Three spin-½ fermions in a tilted box with two barriers, in one dimension

Three spin-½ fermions (ħ = m = 1) move in the continuum between hard walls at x = ±5, in the potential v(x) = 4χ[−2, −1] + 0.1x + 2χ[1, 2], where χ is 1 on its interval and 0 elsewhere. They have the Gaussian repulsion w(r) = 4 exp(−r²). E is the lowest doublet, and E′ the lowest quartet.

Bounds, including those on one-particle levels and Onsager's cost, are rounded outwards (lower ones down, upper ones up). Tabulated gaps come from the printed numbers.

The lowest one-particle levels are:
orbital | free wavenumber | energy to first order in v | certified at least
1 | (1/10)π | 0.049 + 0.947 | 0.102
2 | (1/5)π | 0.197 + 0.773 | 0.580
3 | (3/10)π | 0.444 + 0.110 | 0.733
4 | (2/5)π | 0.790 + 0.967 | 1.392
5 | (1/2)π | 1.234 + 0.600 | 1.793
Dropping w gives E ≥ 2 × 0.102 + 0.580 = 0.784.

Onsager: w is positive definite, so the three particles with countercharges 0.7, 0.5 and 0.5 at −3.5, 0 and 3.25 have energy ≥ 0, self-terms included. In place of their repulsion, v gains 0.7w(|x + 3.5|) + 0.5w(|x|) + 0.5w(|x − 3.25|), at a cost of ½(3 + 0.7² + 0.5² + 0.5²)w(0) + 0.25w(3.25) + 0.35w(3.5) + 0.35w(6.75) ≤ 7.981. The new levels give E ≥ 2 × 1.897 + 1.949 − 7.981 = −2.238, worse than dropping w.

A preliminary trial state gives E ≤ 1.48. Bazley's inequality w ≥ P[P(w + c)⁻¹P]⁻¹P − c holds for any projection P and shift c > 0. If P keeps the orbital products with energy under the cutoff 1.48 + 3c, all others stay at or above 1.48, and a finite matrix gives the bound. Projected singly, the pairs in the orbitals (1,1,2), even or odd under exchange, would trade means for harmonic means:
pair | number | ⟨w⟩ | 1/⟨1/(w + 0.02)⟩ − 0.02
(1,1) even | 1 | 2.491 | 0.810
(1,2) odd | 1.5 | 0.022 − 0.006 ≈ 0.016 | 0.002
(1,2) even | 0.5 | 0.022 + 0.006 ≈ 0.028 | 0.002
First order is about 0.784 + 2.491 + 1.5 × 0.016 + 0.5 × 0.028 ≈ 3.313. The cutoff 1.54 keeps five doublets and gives 1.391. The best trial state's main configurations in the first eight orbitals have these uncertified weights.
orbitals | energy | in that matrix's lowest state | in the best trial state
(1,2,3) | 0.102 + 0.580 + 0.733 = 1.415 | 0.7120 | 0.6146
(1,2,2) | 0.102 + 2 × 0.580 = 1.262 | 0.2862 | 0.2150
(1,3,3) | 0.102 + 2 × 0.733 = 1.568 | left out | 0.1570
(1,2,5) | 0.102 + 0.580 + 1.793 = 2.475 | left out | 0.0072
(1,1,3) | 2 × 0.102 + 0.733 = 0.937 | 0.0013 | 0.0011
(1,3,5) | 0.102 + 0.733 + 1.793 = 2.628 | left out | 0.0011
(1,5,5) | 0.102 + 2 × 1.793 = 3.688 | left out | 0.0008
all others | – | 0.0005 | 0.0032

Rayleigh–Ritz gives upper bounds, and gaps are relative to w's effect, 0.688.
c | cutoff | states | lower | upper | gap | time
0.02 | 1.54 | 5 | 1.39 | 1.50 | 16% | 60 ms
0.3 | 2.38 | 14 | 1.444 | 1.493 | 7.1% | 70 ms
0.7 | 3.58 | 37 | 1.461 | 1.481 | 2.9% | 70 ms
1.5 | 5.98 | 114 | 1.4703 | 1.4735 | 0.47% | 0.10 s
3 | 10.48 | 347 | 1.47208 | 1.47257 | 0.071% | 0.20 s
7 | 22.48 | 1334 | 1.47230 | 1.47246 | 0.023% | 2.1 s
At the fixed cutoff 10.48, c = 0.15 gives 1.47053, c = 1.5 gives 1.47186, c = 3 gives 1.47208 and c = 3.3 gives only the omitted states' 10.48 − 3 × 3.3 = 0.58. Altogether 1.47230 ≤ E ≤ 1.47246. Even without w, the enclosures of the orbital energies would leave a gap of 0.00016.

The same method encloses the other state.
state | bound without w | main orbitals and weight | lower | upper | minus E
lowest quartet | 1.415 | (1,2,3), 99% | 1.47405 | 1.47421 | [0.00159, 0.00191]

Other repulsions give:
w | E | E′ − E
0.4 exp(−r²) | [1.03229, 1.03256] | [0.39087, 0.39131]
exp(−r²) | [1.38039, 1.38088] | [0.05277, 0.05342]
2 exp(−r²) | [1.44275, 1.44301] | [0.00575, 0.00617]
6 exp(−r²) | [1.49394, 1.49473] | [0.00030, 0.00125]